Spin conditions in density-matrix bounds: MgSi, (6e, 8o)

The bond length is set to 2.56 Å. H is the Coulomb Hamiltonian of 6 electrons in the 8 natural orbitals of a CASSCF/cc-pVDZ solution, averaged equally over ³A₂ and ¹A₂, with 10 inner orbitals (6 a₁, 2 b₁, 2 b₂) kept full. This finite model is defined by its integrals in double precision, and its lower bounds say nothing about the continuum.

Orbitals (C2v labels; main atomic weights; outer means beyond the valence shells):
1 (a₁): σ; Si 3s 84%, Mg 3s 13%
2 (a₁): σ; Mg 3s 55%, Si 3p 31%
3 (b₁), 4 (b₂): Si 3pπ
5 (a₁): mixed σ; Si 3p 55%, Mg 3s 25%
6 (b₁), 7 (b₂): Mg 3pπ
8 (a₁): outer Si dδ

The determinant Φ with occupations |22110000⟩ and unpaired spins up lies at −488.4569 hartree. E is H's lowest triplet eigenvalue, in millihartree (mEh) from there, and −E will be called the correlation energy. How much does each way of imposing the spin tighten the lower bound, and can the bounds order the triplet and the singlet of this H?

Energy bounds are rounded outwards (lower ones down, upper ones up). The gaps and percentages that follow come from the printed numbers.

⟨H⟩ is linear in the one- and two-electron density matrices (the moments), so its minimum under conditions that every state obeys is a lower bound, here certified in interval arithmetic. The minimizing moments are called the optimum. With annihilators a, occupations n = a†a and their total N, ⟨B†B⟩ ≥ 0 for any linear combination B of monomials aa (D), a†a† (Q) or a†a (G). For aaa (T1) or a†aa (T2), the three-electron terms cancel in ⟨B†B + BB†⟩ ≥ 0. T2′ is ⟨B†B + CC†⟩ ≥ 0, where C is of type a†aa and B adds single annihilators to it.

Full CI (384 ³A₂ functions) gives a state Ψ with the leading weights |22110000⟩ 0.817, |20112000⟩ 0.072, |21111000⟩ 0.061, |12110001⟩ 0.0065, |11210100⟩ 0.0047, |11120010⟩ 0.0047 and occupations 1.964, 1.757, 0.993, 0.993, 0.234, 0.023, 0.023, 0.012. Ψ proves E ≤ −66.875 and is numerically exact, so a lower bound's gap to that is its own slack. The lowest singlet (¹A₂, led by |22110000⟩ 0.873, |20112000⟩ 0.069) is at most −37.859, the lowest quintet (⁵A₂, led by |21111000⟩ 0.952, |11111001⟩ 0.0076) is at most −31.9 and the lowest septet (⁷B₁, led by |11111010⟩ 0.993, |11011110⟩ 0.0061) is at most 310.2.

With only ⟨X(N − 6)⟩ = 0, for X = 1 or a†a, every spin is admitted. ⟨X(S_z − 1)⟩ = 0 admits every S ≥ 1. ⟨S²⟩ = 2 on spin-averaged moments admits mixtures, such as 2/3 singlet and 1/3 quintet (2/3×0 + 1/3×6 = 2). Those trial states give 2/3×(−37.859) + 1/3×(−31.9) ≈ −35.9, which is above E, so this mixture does no harm. One can also fix ⟨S²⟩ together with any S_z of the triplet. In the top component, S_z = 1, which is Ψ's and has 4 ↑ and 2 ↓ electrons, ⟨S₋S₊⟩ = 2 − 1×2 = 0, so ⟨XS₊⟩ = 0 as well.

Lower bounds on E, with gaps over the correlation energy (– was not run):
imposed | moments | DQG | DQG+T1 | DQG+T1+T2′ | seconds | ⟨S²⟩ at DQG
no spin | 352 | −97.3 (45%) | −89.0 (33%) | −69.25 (3.6%) | 0.1/0.2/1.5 | 1.95
S², averaged | 352 | −97.3 (45%) | −88.3 (32%) | −68.96 (3.1%) | 0.1/0.2/1.4 | 2.00
S_z = 1 alone | 876 | −81.55 (22%) | −74.96 (12%) | – | 0.9/1.8 | 2.12
S², S_z = 0 | 876 | −94.2 (41%) | −84.87 (27%) | – | 0.9/1.5 | 2.00
S², S_z = 1, S₊ | 876 | −80.85 (21%) | −74.62 (12%) | −67.382 (0.76%) | 0.9/1.7/11 | 2.00

The top component closes 54% of the averaged DQG gap.

With S_z = 1 alone, the DQG optimum breaks ⟨XS₊⟩ = 0 for X = a†₄↓a₄↑.
term of XS₊ | Ψ | that optimum
a†₁↑a†₄↓a₄↑a₁↓ | 0.000 | 0.001
a†₂↑a†₄↓a₄↑a₂↓ | −0.015 | −0.010
a†₃↑a†₄↓a₄↑a₃↓ | 0.011 | 0.029
n₄↓ − n₄↑n₄↓ | 0.020 | 0.043
a†₄↓a†₅↑a₅↓a₄↑ | −0.017 | −0.009
a†₄↓a†₆↑a₆↓a₄↑ | 0.000 | −0.001
a†₄↓a†₇↑a₇↓a₄↑ | 0.000 | −0.001
a†₄↓a†₈↑a₈↓a₄↑ | 0.000 | −0.001
sum | −0.001 (0 before rounding) | 0.051

Even in the top component, the DQG optimum violates T1, for example on orbitals 2 [σ], 5 [mixed σ] and 7 [Mg 3pπ]. For B = a₇↑a₅↑a₂↑ (braces are anticommutators), {B†, B} = n₂↑n₅↑n₇↑ + (1−n₂↑)(1−n₅↑)(1−n₇↑) = 1 − n₂↑ − n₅↑ − n₇↑ + n₂↑n₅↑ + n₂↑n₇↑ + n₅↑n₇↑ has the mean 0.007 in Ψ, but −0.007 in that optimum. Alone, this inequality gives E ≥ −80.76, closing 0.6% of the gap.

There too, the DQG optimum violates T2, for example on orbitals 3, 4 [Si 3pπ], 6, 7 [Mg 3pπ] and 8 [outer Si dδ]. Take B₁ = a†₃↑a₈↑a₇↑ and B₂ = a†₆↑a₈↑a₄↑.
rounded mean of | Ψ | DQG
{B₁†, B₁} = (1−n₃↑)n₇↑n₈↑ + n₃↑(1−n₇↑)(1−n₈↑) = n₃↑ − n₃↑n₇↑ − n₃↑n₈↑ + n₇↑n₈↑ | 0.947 | 0.948
{B₂†, B₂} = n₄↑(1−n₆↑)n₈↑ + (1−n₄↑)n₆↑(1−n₈↑) | 0.008 | −0.001
{B₁†, B₂} = −[n₈↑ + (1−n₈↑)]a†₆↑a†₇↑a₄↑a₃↑ = −a†₆↑a†₇↑a₄↑a₃↑ | 0.045 | 0.059
The last column's −0.001 for B₂ is already impossible, and the cross term makes it worse. For B = B₁ − 10B₂, ⟨B†B + BB†⟩ = 0.948 − 100×0.001 − 20×0.059 = −0.332, against 0.847 in Ψ. Alone, this 2×2 block gives E ≥ −80.79, closing 0.4% of the gap.

With averaged moments, the DQG optimum violates T1, for example on orbitals 2 [σ], 4 [Si 3pπ] and 5 [mixed σ]. Take B₁ = a₅↓a₅↑a₄↑, B₂ = a₅↓a₄↑a₂↑ and B₃ = a₅↑a₄↓a₂↑.
rounded mean of | averaged Ψ | DQG
{B₁†, B₁} = n₄↑n₅↑n₅↓ + (1−n₄↑)(1−n₅↑)(1−n₅↓) = 1 − n₄↑ − n₅↑ − n₅↓ + n₄↑n₅↑ + n₄↑n₅↓ + n₅↑n₅↓ | 0.459 | 0.474
{B₂†, B₂} = n₂↑n₄↑n₅↓ + (1−n₂↑)(1−n₄↑)(1−n₅↓) | 0.022 | 0.012
{B₃†, B₃} = n₂↑n₄↓n₅↑ + (1−n₂↑)(1−n₄↓)(1−n₅↑) | 0.038 | 0.008
{B₁†, B₂} = −[n₄↑n₅↓ − (1−n₄↑)(1−n₅↓)]a†₅↑a₂↑ = (1 − n₄↑ − n₅↓)a†₅↑a₂↑ | −0.054 | −0.050
{B₁†, B₃} = −[n₅↑ + (1−n₅↑)]a†₄↑a†₅↓a₄↓a₂↑ = −a†₄↑a†₅↓a₄↓a₂↑ | 0.098 | 0.078
{B₂†, B₃} = [n₂↑ + (1−n₂↑)]a†₄↑a†₅↓a₅↑a₄↓ = a†₄↑a†₅↓a₅↑a₄↓ | −0.012 | 0.014
For B = B₁ + 2B₂ − 3B₃, the last column gives ⟨B†B + BB†⟩ = 0.474 + 4×0.012 + 9×0.008 − 4×0.050 − 6×0.078 − 12×0.014 = −0.242, against 0.229 in the averaged Ψ.

The singlet is bounded with averaged moments and ⟨S²⟩ = 0. With the top component's bounds and the two trial energies, that encloses its height above the triplet.
conditions | singlet ≥ | at least | at most
DQG | −64.7 | −64.7 − (−66.875) = 2.175 | −37.859 − (−80.85) = 42.991
DQG+T1 | −57.34 | −57.34 − (−66.875) = 9.535 | −37.859 − (−74.62) = 36.761
DQG+T1+T2′ | −39.738 | −39.738 − (−66.875) = 27.137 | −37.859 − (−67.382) = 29.523
DQG proves that the triplet is the lower of the two in these orbitals, and the last rung pins the splitting to a width of 2.386, or 8.2% of the trial energies' difference.